A spin glass with unequal bonds on the triangular tube, repeating every 15 sites

The infinite triangular tube has sites (0,0,0), (0,1,0), (0,0,1), repeated with period (1,0,0), with metric R² = x² + y² + yz + z². Spins σ = ±1 have H = −Σ J σσ′, with bonds on the pairs at R² = 1. The couplings have period (5,0,0). A cell's sites are a (0,0,0), b (1,0,0), c (2,0,0), d (3,0,0), e (4,0,0), f (0,1,0), g (1,1,0), h (2,1,0), i (3,1,0), j (4,1,0), k (0,0,1), l (1,0,1), m (2,0,1), n (3,0,1), o (4,0,1). Two letters name a bond, which may cross into the next cell. Unless listed, J = 1.

Sample 1: J = −1 on af, ak, de, gh, hi, in, mn; J = −2 on no; J = 2 on ab, bl, cm, eo; J = −3 on ae, cd; J = 3 on fj, ko, lm.
Sample 2: J = −1 on bg, bl, de, mn; J = 2 on ab, ch, fg; J = −3 on di, fj, fk, ij, lm, no; J = 3 on gh, jo, kl, ko.
Sample 3: J = −1 on ae, bc, de, fg, fk, mn; J = −2 on fj; J = 2 on dn, ij, in, kl; J = −3 on di; J = 3 on ab, bg, bl, ch, ej, gh, hi, jo, ko.
Sample 4: J = −1 on ak, bc, eo, fj, fk, gl; J = −2 on ae, dn, hi, in; J = 2 on ch, di, mn; J = −3 on cm; J = 3 on af, gh, hm, no.

Bound each sample's ground-state energy per cell, E₀, over all configurations of the infinite lattice.

Per cell, E = −S + 2W, where S is the sum of the strengths |J|, and W is that sum over the broken (positive) terms. A loop with a negative product of J is frustrated: it must break a bond. If such loops are weighted so that those through each term add to at most its strength, their total weight is at most W. Those tried here repeat no letter, and loops must close in the infinite lattice.

Sample 1 has S = 45. Its shortest candidate has 3 terms (din), and the best weights give W ≥ 1. Breaking di in every cell would pay for it, but gives ablk no break. Allowing up to 4, 5 terms (7, 21 candidates) gives 4, 5.
The certificate puts weight 1 on ablk, bchg, deji, hinm, ablgf. So E₀ ≥ −45 + 2·5 = −35.
Setting σ = +1 only on a, d, n breaks ab, di, gh, hi, so W = 5 and E₀ = −35. The shortest loops proved 20% of W. A ground state can break terms with spare strength only at zero density, and here these are ae, cd, cm, dn, eo, fj, fk, jo, ko, lm, no.

Sample 2 has S = 53. Its shortest candidates have 3 terms (afk, din), and the best weights give W ≥ 2. Breaking af, dn in every cell would pay for these, but gives ablk no break. Allowing up to 4, 5 terms (12, 28 candidates) gives 6, 7.
The certificate puts weight 1 on din, ablk, bchg, cdih, deji, fglk, aeokf. So E₀ ≥ −53 + 2·7 = −39.
Setting σ = +1 only on i, k, l, n, and reversing all spins with each step of (5,0,0), breaks ae, ak, bg, de, dn, gl, hi, so W = 7 and E₀ = −39. The shortest loops proved 29% of W. Strength is spare on ab, cm, fg, fj, fk, gh, hm, ij, jo, kl, ko, lm, mn, no.

Sample 3 has S = 55. Its shortest candidates have 3 terms (afk, din), and the best weights give W ≥ 3. Breaking af, dn in every cell would pay for these, but gives aeok no break. Allowing up to 4, 5 terms (10, 26 candidates) gives 6, 7.
The certificate puts weight 1 on din, abgf, bchg, cdih, deon, hinm, aejok. So E₀ ≥ −55 + 2·7 = −41.
Setting σ = +1 only on d, f breaks ae, af, bc, cd, dn, mn, so W = 7 and E₀ = −41. The shortest loops proved 43% of W. Strength is spare on ab, bg, bl, ch, cm, di, ej, fj, fk, gh, gl, hi, ij, jo, kl, ko, lm.

Sample 4 has S = 47. Its shortest candidates have 3 terms (bgl, chm, ejo), and the best weights give W ≥ 4. Breaking bg, ch, ej in every cell would pay for these, but gives ablk no break. Allowing up to 4, 5 terms (9, 23 candidates) gives 5, 6.
The certificate puts weight 2 on chm; 1 on ablk, ghml, ijon, aeokf. So E₀ ≥ −47 + 2·6 = −35.
Setting σ = +1 only on c, d, e, i, j, k breaks ch, gl, jo, kl, ko, so W = 6 and E₀ = −35. The shortest loops proved 67% of W. Strength is spare on ae, af, bc, bg, cd, cm, de, di, dn, ej, fg, fj, gh, hi, in, mn, no.

All this took 0.1 s, with the cell's loops already listed.